A Delsarte–Yudin test of a Reed–Solomon code of length 6 and dimension 2 over GF(5) with all antipodes as a ground state of exp(−4r²) on S²³

N = 50 classical particles lie on the unit sphere in ℝ²⁴, and r is the chord between two. The energy E sums exp(−4r²) over all 1225 pairs, and E₀ is its minimum. The candidate is the values of all polynomials of degree below 2 over GF(5) at 5 fixed points, followed by the coefficient of degree 1, with each symbol replaced by a vertex of a regular simplex in ℝ⁴ centred at 0 and the whole vector normalized, together with their negatives.

Bounds are rounded outwards (lower ones down, upper ones up). Unlike other decimals, differences from a bound (also as percentages) use its printed value.

Words that differ in w places have the inner product 1 − (5/24)w. Any 2 symbols determine a word, so inclusion–exclusion counts its partners as 24 at w = 5. The negatives repeat each count with the opposite sign.

With t = x·y = 1 − r²/2, a pair has f(t) = exp(8t − 8). The zonal polynomials of S²³ are P₁ = t, P₂ = (24t² − 1)/23, P₃ = (26t³ − 3t)/23, P₄ = (728t⁴ − 156t² + 3)/575, … Decimals are calculated from unrounded values, and then rounded.
t | partners n | f | P₂ | P₃ | P₄
−1 | 1 | 1.12535×10⁻⁷ | 1 | −1 | 1
−1/24 | 24 | 0.000240369 | −1/24 | 37/6912 | 197/41472
1/24 | 24 | 0.000468176 | −1/24 | −37/6912 | 197/41472
So E/N = ½ Σ n f = 0.0085026. The candidate's structure factors S_k = 1 + Σ n P_k are S₁ = 0, S₂ = 0, S₃ = 0, S₄ = 1925/864, so it's a 3-design. Any configuration's S_k are sums of squares, and for h = Σ c_k P_k,
2E/N = 50c₀ − h(1) + Σ n (f − h) + Σ_(k≥1) c_k S_k.
A bound needs h ≤ f and c₁, c₂, … ≥ 0.

Interpolating f at its own −1, −1/24, −1/24, 1/24, 1/24 gives Newton coefficients 1.12535×10⁻⁷, 0.000250703, 0.00174496, 0.00766434, 0.0204299, and h = 0.000886228 + 0.00602329 P₁ + 0.0146065 P₂ + 0.0256056 P₃ + 0.0161363 P₄. It proves E₀/N ≥ −0.00948, and misses the candidate by (c₄S₄)/2 ≈ 0.0180.

In an ideal 3-design, the 49 partners would have Σt = −1, Σt² = 13/12, Σt³ = −1. Gauss quadrature puts them at the roots of 300t² + 276t − 1, that is at −0.9236, 0.0036, with weights 1.27, 47.73. Let h touch f nearby. The divided differences of f at −6/7, −6/7, 0, 0 are
order 0: 3.52878×10⁻⁷, 3.52878×10⁻⁷, 0.000335463, 0.000335463
order 1: 2.82303×10⁻⁶, 0.000390961, 0.0026837
order 2: 0.000452828, 0.00267486
order 3: 0.00259237
Newton's products expand as
t + 6/7 = 6/7 + P₁
(t + 6/7)² = 913/1176 + (12/7) P₁ + (23/24) P₂
(t + 6/7)²t = 1/14 + (1083/1274) P₁ + (23/14) P₂ + (23/26) P₃
So h = 0.0005395 + 0.00298282 P₁ + 0.00469286 P₂ + 0.00229325 P₃. The slack f − h = (t + 6/7)²t² f⁽⁴⁾(ξ)/24 is nonnegative, like every derivative of f. Hence E₀/N ≥ (50c₀ − h(1))/2 ≈ (50 × 0.0005395 − 0.0105084)/2, and
0.008233 ≤ E₀/N ≤ 0.008503.

These bounds differ by 0.000270, which is 3.2% of the upper bound. Of the slack, 8.1% comes from t = −1, 37.5% from t = −1/24 and 54.4% from t = 1/24. The best of 100 numerical descents has the candidate's energy, to 0.01% of the gap, so its optimality is left open here.

Lower degrees give 0.0069 (degree 1, contacts at −0.02) and 0.00814 (degree 2, contacts at −1, 0.002).